Extinction rate of a population with infection and death by isolation

Each site of an infinite chain is empty (0) or holds a particle (1). Strings of adjacent sites change as follows:
1 → 0 at rate 1
10 → 11 and 01 → 11 at rate 0.5 each
010 → 000 at rate 2
Bound the gap α above the empty state: the supremum of the rates at which the mean particle number decays exponentially from every finite start.

Bounds are rounded outwards (lower ones down, upper ones up). Percentages come from the printed bounds.

Let [w] count the occurrences of a pattern w, with * for any site, and let a prime denote the expected rate of change. Empty sites can be eliminated, as in [10] = [1] − [11]. Then
[1]′ = −2[1] + 3[11] − 2[111]
[11]′ = [1] − 3[11] + [1*1] − [111]
[1*1]′ = [11] − 6[1*1] + 3[111] + [1**1] + 1.5[1*11] + 1.5[11*1] − 4[1111]
[111]′ = [11] + [1*1] − 5[111] + 0.5[1*11] + 0.5[11*1] − [1111]

Lower bounds. These equations need not close. It is enough to find a combination F, at least a multiple of the particle number, with F′ ≤ −γF in every finite configuration; then α ≥ γ.
- F = [1] has F′ = −2[1] + 3[11] − 2[111]. On the configurations 1, 11, 101, 111, 1001, 1011, 1101, 1111, −F′/F is 2.00, 0.50, 2.00, 0.67, 2.00, 1.00, 1.00, 0.75. In general −F′ − 0.5F = 1.5[010] + 0.5[111] ≥ 0, so α ≥ 0.5.
- F = 28[1] + 30[11] + 2[1*1] − 19[111] = 28[1] + 13[11] + 17[011] + 2[101] has F′ = −26[1] − 23[11] − [1*1] + 15[111] + 2[1**1] − 6.5[1*11] − 6.5[11*1] + 11[1111]. On the configurations 1, 11, 101, 111, 1001, 1011, 1101, 1111, −F′/F is 0.93, 0.87, 0.91, 0.87, 0.89, 0.92, 0.92, 0.86. In general −F′ − 0.84F = 0.38[1] + 1.42[101] + 0.18[111] + 2[0001] + 0.1[0010] + 4.4[1011] + 4.5[1101] ≥ 0, so α ≥ 0.84.

Upper bounds. Ending the process once its particles span more than 3 sites only speeds the decay. The shapes 1, 11, 101, 111 then have the generator G = [[−4,1,0,0], [2,−3,0,1], [6,0,−8,1], [0,2,1,−4]]. The vector f = (9, 24, 11, 22) has −Gf = (12, 32, 12, 29) ≤ 1.34f, so α ≤ 1.34. Widths 2, 4, 6, 9, 12 with f optimized give 2.00, 1.07, 0.915, 0.8820, 0.87921 (the last in 4 s).

An F with F′ ≥ −γF likewise gives α ≤ γ. Linear programs over the patterns up to each length, verified in integers, give:
length | α ≥ | α ≤ | seconds
1 | 0.500 | 2.00 | 0.2
2 | 0.500 | 1.39 | 0.2
3 | 0.853 | 0.914 | 0.2
4 | 0.8763 | 0.8880 | 0.2
5 | 0.87879 | 0.8812 | 0.3
6 | 0.87895 | 0.87966 | 0.6
8 | 0.87896 | 0.87907 | 13

So 0.87896 ≤ α ≤ 0.87907, a width of 0.013% of the upper bound. Counts of single sites reach 57% of the upper bound.